A band-filling lower bound for the Hubbard model on the triangular tube at n = 3/2

Spin-½ electrons move on an infinite one-dimensional lattice with sites A, B and C in each cell. Each cell's bonds, with the far end's cell offset in brackets, are of two types:
  α (legs): A–A(1), B–B(1), C–C(1)
  β (rungs): A–B, A–C, B–C
Each site has four bonds.

  H = −Σ_bonds t T_ij + Σ_sites U d_i,

with T_ij = Σ_σ (c†_iσ c_jσ + h.c.), n_i = n_i↑ + n_i↓ and d_i = n_i↑ n_i↓. Here t = 1 and U = 2. There are n = 3/2 electrons per site, or 9/2 per cell, and e is the ground-state energy per site. How well does Pauli's principle for the Hubbard operators bound e?

Bounds are rounded outwards (lower ones down, upper ones up). Gaps and percentages come from the printed numbers.

All sites are equivalent, so a ground state averaged over lattice symmetries and spin rotations has ⟨n_iσ⟩ = 3/4. Split c_σ into ξ_σ = c_σ(1 − n_−σ) and η_σ = c_σ n_−σ. Their mean anticommutators are 1/4 and 3/4, with no cross term. On a site Σ_σ η†η = 2d and ξ†η = 0, so for any μ and λ, H − μN is a quadratic form in (ξ, η). Each level ε of the hopping matrix gives it the block [[ε − μ, ε − λ], [ε − λ, ε − μ + 1]]. Since 0 ≤ A†A ≤ {A, A†} for any sum A of these operators, the matching block of occupations lies between 0 and diag(1/4, 3/4). Its least energy f is the sum of the negative eigenvalues of that diagonal matrix times the form's block. They solve E² − τE + D = 0, with τ the product's trace and D its determinant. With both spins,
  e ≥ 1.5μ + 2 avg f(ε),
where avg is the mean over the levels.

At wave number k the levels solve ε³ + (6 cos k)ε² + (3 + 6 cos 2k)ε + 2 + 2 cos 3k = 0. Let w sum the products of t over the walks of j steps from A to each site. By j:
    1: 1 on A(−1), B, C, A(1). Σw² = 4.
    2: 4 on A; 2 on B(−1), C(−1), B(1), C(1); 1 on A(−2), B, C, A(2). Σw² = 36.
    3: 9 on A(−1), B, C, A(1); 3 on B(−2), C(−2), B(−1), C(−1), B(1), C(1), B(2), C(2); 2 on A; 1 on A(−3), A(3). Σw² = 402.
    4: 36 on A; 24 on B(−1), C(−1), B(1), C(1); 17 on B, C; 16 on A(−2), A(2); 8 on A(−1), A(1); 6 on B(−2), C(−2), B(2), C(2); 4 on B(−3), C(−3), B(3), C(3); 1 on A(−4), A(4). Σw² = 5028.
    5: 101 on B, C; 100 on A(−1), A(1); 55 on 4 sites; 50 on 5 sites including the start; 25 on A(−3), A(3); 20 on A(−2), A(2); 10 on 4 sites; 5 on 4 sites; 1 on A(−5), A(5). Σw² = 67554.
    6: 402 on A; 306 on 4 sites; 261 on B, C; 225 on A(−2), A(2); 180 on A(−1), A(1); 135 on 4 sites; 90 on 4 sites; 40 on A(−3), A(3); 36 on A(−4), A(4); 15 on 4 sites; 6 on 4 sites; 1 on A(−6), A(6). Σw² = 950578.
The moment M_j = avg ε^j is (−1)^j w at the start, and M_2j = Σw². These and longer walks give M_1 = 0, M_2 = 4, M_3 = −2, M_4 = 36, M_5 = −50, M_6 = 402, M_7 = −882 and M_8 = 5028.

A site's |t| add up to 4, so x = ε/4 lies in [−1, 1], and any polynomial p(x) ≤ f there gives a bound. It suffices that p ≤ 0, p ≤ τ and p² − τp + D ≥ 0, which exact root isolation confirms. The mean of x^j is M_j/4^j, shown rounded where it is long.
  μ = 2, λ = 1.4: τ = ε − 1.25, D = −0.0375ε + 0.0075, p = −1.712x² + 3.024x − 1.39, and 3 + 2(−1.39 − 1.712 × 0.25) gives e ≥ −0.6360.
  μ = 2.6, λ = 2: τ = ε − 1.85, D = −0.0375ε + 0.03, p = −0.868x⁴ − 1.447x³ − 0.63x² + 3.978x − 1.851, and 3.9 + 2(−1.851 − 0.63 × 0.25 − 1.447 × (−0.0312500) − 0.868 × 0.140625) gives e ≥ −0.2707.
  μ = 2.7, λ = 2.1: τ = ε − 1.95, D = −0.0375ε + 0.03375, p = 0.36x⁶ − 0.248x⁵ − 1.601x⁴ − 1.269x³ − 0.261x² + 4.015x − 1.951, and 4.05 + 2(−1.951 − 0.261 × 0.25 − 1.269 × (−0.0312500) − 1.601 × 0.140625 − 0.248 × (−25/512) + 0.36 × 0.0981445) gives e ≥ −0.2586.
For the last, with each entry rounded from its exact value:
ε | τ | D | roots | f | p
−4 | −5.950 | 0.184 | −5.919, −0.031 | −5.950 | −5.951
−3 | −4.950 | 0.146 | −4.920, −0.030 | −4.950 | −4.957
−2 | −3.950 | 0.109 | −3.922, −0.028 | −3.950 | −3.952
−1 | −2.950 | 0.071 | −2.926, −0.024 | −2.950 | −2.957
0 | −1.950 | 0.034 | −1.933, −0.017 | −1.950 | −1.951
1 | −0.950 | −0.004 | −0.954, 0.004 | −0.954 | −0.990
2 | 0.050 | −0.041 | −0.180, 0.230 | −0.180 | −0.270
3 | 1.050 | −0.079 | −0.070, 1.120 | −0.070 | −0.123
4 | 2.050 | −0.116 | −0.055, 2.105 | −0.055 | −0.955

Upper bounds come from trial states. Uncorrelated sites, filled at random so as to minimize just the on-site terms, have energy 1. A Hartree–Fock state with no appreciable local spins and about equal densities on all sites gives e ≤ −0.1592. Matrix-product states of bond dimension 16, 40 and 100 give e ≤ −0.0965, −0.1505 and −0.1711. A gap is the distance from a lower bound to −0.1711, relative to the energy 1 + 0.1711 = 1.1711 gained over the uncorrelated sites.

Higher degrees use longer walks:
highest degree allowed | μ | λ | lower bound | gap | seconds
2 | 2 | 1.4 | −0.6360 | 40% | 0.3
4 | 2.6 | 2 | −0.2707 | 8.5% | 0.3
6 | 2.7 | 2.1 | −0.2586 | 7.5% | 0.2
8 | 2.7 | 2.14 | −0.2423 | 6.1% | 0.2
12 | 2.57 | 1.97 | −0.2206 | 4.2% | 0.4
16 | 2.52 | 1.96 | −0.2191 | 4.1% | 0.6
24 | 2.54 | 1.96 | −0.2165 | 3.9% | 1

Bounding the two parts of H separately gives −1.2890 for the free band (at degree 24) and 1 for the on-site term, or −0.2890 together, a gap of 10%. The table's last row closes 61% of that. With λ = μ, so that no multiple of ξ†η = 0 is added to H − μ Σ c†c, degree 24 gives −0.5356 in place of −0.2165.

Anderson's bound instead spreads one cell of H − μN over equivalent terms of an operator h on the sites A0 B0 A1 B1 C1 A2, numbered from 1, and takes its lowest level over all particle numbers. Sites are named by position, so B1 is site B of cell 1. The best weights, at μ = 4.51, round to
  h = −1.45 T_13 − 0.1 T_24 − 1.45 T_36 − 1.02 T_34 − T_35 − 0.98 T_45 + 1.07 d_1 + 0.05 d_2 + 3.64 d_3 + 0.19 d_4 − 0.01 d_5 + 1.06 d_6 − 2.25 n_1 − 0.13 n_2 − 6.74 n_3 − 1.22 n_4 − 0.95 n_5 − 2.24 n_6.
With 0, 1, 2, … electrons the lowest levels are about 0.00, −7.84, −13.59, −15.74, −17.83, −19.71, −21.17, −21.35, −21.502, −21.501, −21.498, −21.468, −21.06. The proved minimum gives e ≥ [−21.5022 + 4.51 × 4.5]/3 = −0.4024. A separate certificate, not shown, has less rounded coefficients, and its own minimum over all particle numbers gives −0.4011.
Below, U varies, and new upper bounds are from mean-field states.
U | separate parts | degree 24 | cluster | upper bound
0.5 | −1.0390 | −1.0120 | −1.2209 | −1.0029
1 | −0.7890 | −0.7422 | −0.9450 | −0.7217
2 | −0.2890 | −0.2165 | −0.4011 | −0.1711
4 | 0.7110 | 0.8083 | 0.6638 | 0.9658
8 | 2.7110 | 2.8278 | 2.7406 | 3.1312
The cluster never beats the degree-24 bound here.

Result: −0.2165 ≤ e ≤ −0.1711, a gap of 3.9%. The lower bound comes from band filling at degree 24, by a separate certificate that is not shown. The best mean-field energy found, −0.1592, is too high by 0.0119 to 0.0573.